Lower bounds from smaller clusters, for charges (−1, −2, −3, +6) of masses (1.5, 1.5, 1.5, 1)

Four point charges move in continuous three-dimensional space, with H = Σ pᵢ²/2mᵢ + Σᵢ<ⱼ qᵢqⱼ/rᵢⱼ and ħ = 1. Particles 1 to 4 have charges −1, −2, −3, +6 and masses 1.5, 1.5, 1.5, 1. E is the bottom of the spectrum, at zero total momentum. Labels such as 14 name groups of particles. Bound E by splitting H.

Bounds are rounded outwards (lower ones down, upper ones up), with each ν in the sums over pairs rounded down. Gaps, and percentages of them, come from the printed numbers.

If H is split into pieces, E is at least the sum of their ground energies. An attraction −g/r with kinetic energy νk²/2, where the momentum k is conjugate to the separation, has the ground energy −g²/(2ν). An isolated pair has ν = 1/mᵢ + 1/mⱼ:
attracting pairs | g | ν | energy alone
14 | 6 | 5/3 | −10.8
24 | 12 | 5/3 | −43.2
34 | 18 | 5/3 | −97.2

Drop the repulsions (12, 13, 23) and divide each particle's kinetic energy equally among its attractions. Rounded down, the pairs get ν₁₄ = ν₂₄ = ν₃₄ = 1, so E ≥ −½[36/1 + 144/1 + 324/1] = −252.00. Better, particle 4 gives 0.27 to 24 and 0.73 to 34. Then ν₁₄ = 2/3; ν₂₄ = 0.9366; ν₃₄ = 1.396, and E ≥ −½[36/(2/3) + 144/0.9366 + 324/1.396] ≥ −219.92.

At zero total momentum p₁ can be eliminated, and any combination Σcₙpₙ with cⱼ − cᵢ = 1 (and c₁ = 0) is conjugate to the separation of i and j. A semidefinite program picks
k₁₄ = 0.852p₂ + 0.892p₃ + p₄, ν₁₄ = 1.104
k₂₄ = −0.618p₂ + 0.141p₃ + 0.382p₄, ν₂₄ = 1.372
k₃₄ = 0.065p₂ − 0.521p₃ + 0.479p₄, ν₃₄ = 1.573
To three decimals, Σνk² is 1.332p₂² + 1.333p₃² + 1.665p₄² + 1.332p₂·p₃ + 1.331p₂·p₄ + 1.332p₃·p₄, and twice the kinetic energy is 1.333p₂² + 1.333p₃² + 1.667p₄² + 1.333p₂·p₃ + 1.333p₂·p₄ + 1.333p₃·p₄. Unrounded, the latter minus the former is positive semidefinite. So E ≥ −½[36/1.104 + 144/1.372 + 324/1.573] ≥ −171.78.

A triple can also keep part of a repulsion. Each takes a positive part of the kinetic form, which fixes its three ν (rounded here, with their shares of the isolated values; the rest of each is spent in triples that lack that pair). Its energy is at least inf (hφ)/φ for its Hamiltonian h and any φ > 0 (Barta). Here log φ is a polynomial of 255 terms in compactified distances, and Bernstein expansions verify the infimum. With optimized shares:
124: potential −2.52/r₁₄ − 1.68/r₂₄ + 2/r₁₂, with ν₁₄ = 0.6305 (38%), ν₂₄ = 0.2722 (16%), ν₁₂ = 0.4153 (31%). Its pair 24 alone would have −5.184, and the triple is above −5.717.
134: potential −3.48/r₁₄ − 2.7/r₃₄ + 3/r₁₃, with ν₁₄ = 0.5865 (35%), ν₃₄ = 0.2514 (15%), ν₁₃ = 0.3969 (30%). Its pair 34 alone would have −14.50, and the triple is above −14.948.
234: potential −10.32/r₂₄ − 15.3/r₃₄ + 6/r₂₃, with ν₂₄ = 1.371 (82%), ν₃₄ = 1.413 (85%), ν₂₃ = 0.991 (74%). Its pair 34 alone would have −82.83, and the triple is above −96.360.
So E ≥ −5.717 − 14.948 − 96.360 ≥ −117.03.

From above, 200 correlated Gaussians give E ≤ −116.22, in ball arithmetic. Relative to that energy:
pieces | E ≥ | gap | seconds
pairs, equal shares | −252.00 | 117% | –
pairs, tuned shares | −219.92 | 89% | –
pairs, mixed momenta | −171.78 | 48% | 0.03
triples | −117.03 | 0.70% | 64
Thus −117.03 ≤ E ≤ −116.22, from the row for triples. Triples close 99% of the gap that pairs leave.

The rest is uncertified. The triples' own trial energies add up to −116.74, so up to about 36% of their gap comes from bounding them, and the rest from the splitting. With the repulsions dropped, the best triples would give about −169. In the Gaussian state the repulsion is 2.52 (12), 4.02 (13) and 28.6 (23), or 63% of the pairs' gap of 55.56. Each triple's mean in that state exceeds its bound. The last column is the loss, relative to |E|, of the best splitting without that triple and its copies.
triple | mean | excess, over all copies | loss without it
124 | −5.461 | 0.256 | 3.7%
134 | −14.661 | 0.287 | 7.6%
234 | −96.103 | 0.257 | 33%

The relaxations' optimal ⟨1/r⟩, beside the Gaussian state's:
pairs | coupling | pairs' optimum | triples' optimum | Gaussians
12 | +2 | dropped | 1.5 | 1.26
13 | +3 | dropped | 1.6 | 1.34
14 | −6 | 5.43 | 1.8 | 1.37
23 | +6 | dropped | 4.7 | 4.77
24 | −12 | 8.75 | 5.8 | 5.82
34 | −18 | 11.4 | 11 | 10.5